The best order of 6 unequal ions in a linear harmonic trap

6 classical particles move on the x axis: 5 of kind A (charge q = 1, trap energy 0.5x² − 0.2x) and 1 of kind B (charge q = 2, trap energy x²). A pair at distance r adds qq′/r. Find the order in the ground state, and enclose its energy E₀.

Bounds, including the cost of other orders, are rounded outwards (lower ones down, upper ones up), and the closest rival's energy down and its slack up. Percentages come from the printed bounds.

In a fixed order each pair energy is convex in x′ − x, so it lies above its tangent at trial positions, a constant force qq′/r². The particles then decouple. With G the net force on one from the others and the linear term, minimizing kx²/2 − Gx, where k = q, gives E ≥ E_trial − Σ (kx − G)²/(2k) for that whole order. Take BAAAAA at −1.63, −0.61, 0.11, 0.81, 1.55, 2.4. For each later particle, a row gives the distance, the pair energy and the force on that particle.
B₁ | 1.02, 1.96078, 1.922 | 1.74, 1.14943, 0.661 | 2.44, 0.81967, 0.336 | 3.18, 0.62893, 0.198 | 4.03, 0.49628, 0.123
A₂ | 0.72, 1.38889, 1.929 | 1.42, 0.70423, 0.496 | 2.16, 0.46296, 0.214 | 3.01, 0.33223, 0.11
A₃ | 0.7, 1.42857, 2.041 | 1.44, 0.69444, 0.482 | 2.29, 0.43668, 0.191
A₄ | 0.74, 1.35135, 1.826 | 1.59, 0.62893, 0.396
A₅ | 0.85, 1.17647, 1.384
particle | G | kx | slack
B₁ | −3.24 | −3.26 | 0.00010
A₂ | −0.627 | −0.61 | 0.00014
A₃ | 0.076 | 0.11 | 0.00058
A₄ | 0.851 | 0.81 | 0.00084
A₅ | 1.536 | 1.55 | 9.8×10⁻⁵
A₆ | 2.404 | 2.4 | 8.0×10⁻⁶
The rows' pair energies sum to 5.05509 + 2.88831 + 2.55969 + 1.98028 + 1.17647, and the trap adds 6.40630. The minimum for BAAAAA is therefore in [20.0643, 20.0662].

trial for BAAAAA | lower | upper | gap/E₀
equal spacing 0.8 from −1.6, matched to the equilibrium | 17.6 | 20.3 | 13%
equilibrium rounded to 0.1 | 19.94 | 20.08 | 0.70%
equilibrium rounded to 0.01 | 20.0643 | 20.0662 | 0.0095%
equilibrium rounded to 0.001 | 20.06590 | 20.06604 | 0.00070%

The closest rival, ABAAAA, taken at −1.98, −0.89, 0.06, 0.78, 1.53, 2.38, has the unbalanced forces −0.009, 0.002, 0.019, 0.029, −0.051, 0.02, so it can't go below its energy less its slack, 20.0845 − 0.0022 = 20.0823. Certifying all 6 orders at their equilibria, in interval arithmetic, took under 0.01 s.
rank | order | spacings | E, at least
1 | BAAAAA | 1.02, 0.72, 0.70, 0.74, 0.85 | 20.06602
2 | ABAAAA | 1.09, 0.95, 0.72, 0.74, 0.86 | 20.0843
3 | AABAAA | 0.86, 0.95, 0.95, 0.76, 0.86 | 20.239
4 | AAABAA | 0.85, 0.74, 0.90, 0.99, 0.88 | 20.504
5 | AAAABA | 0.84, 0.73, 0.70, 0.90, 1.14 | 20.889
6 | AAAAAB | 0.84, 0.73, 0.69, 0.70, 0.95 | 21.45
The first equilibrium's energy is at most 20.06603. So 20.06602 ≤ E₀ ≤ 20.06603, and the ground state is BAAAAA. Any other order costs at least 0.018 more, about 0.090% of E₀.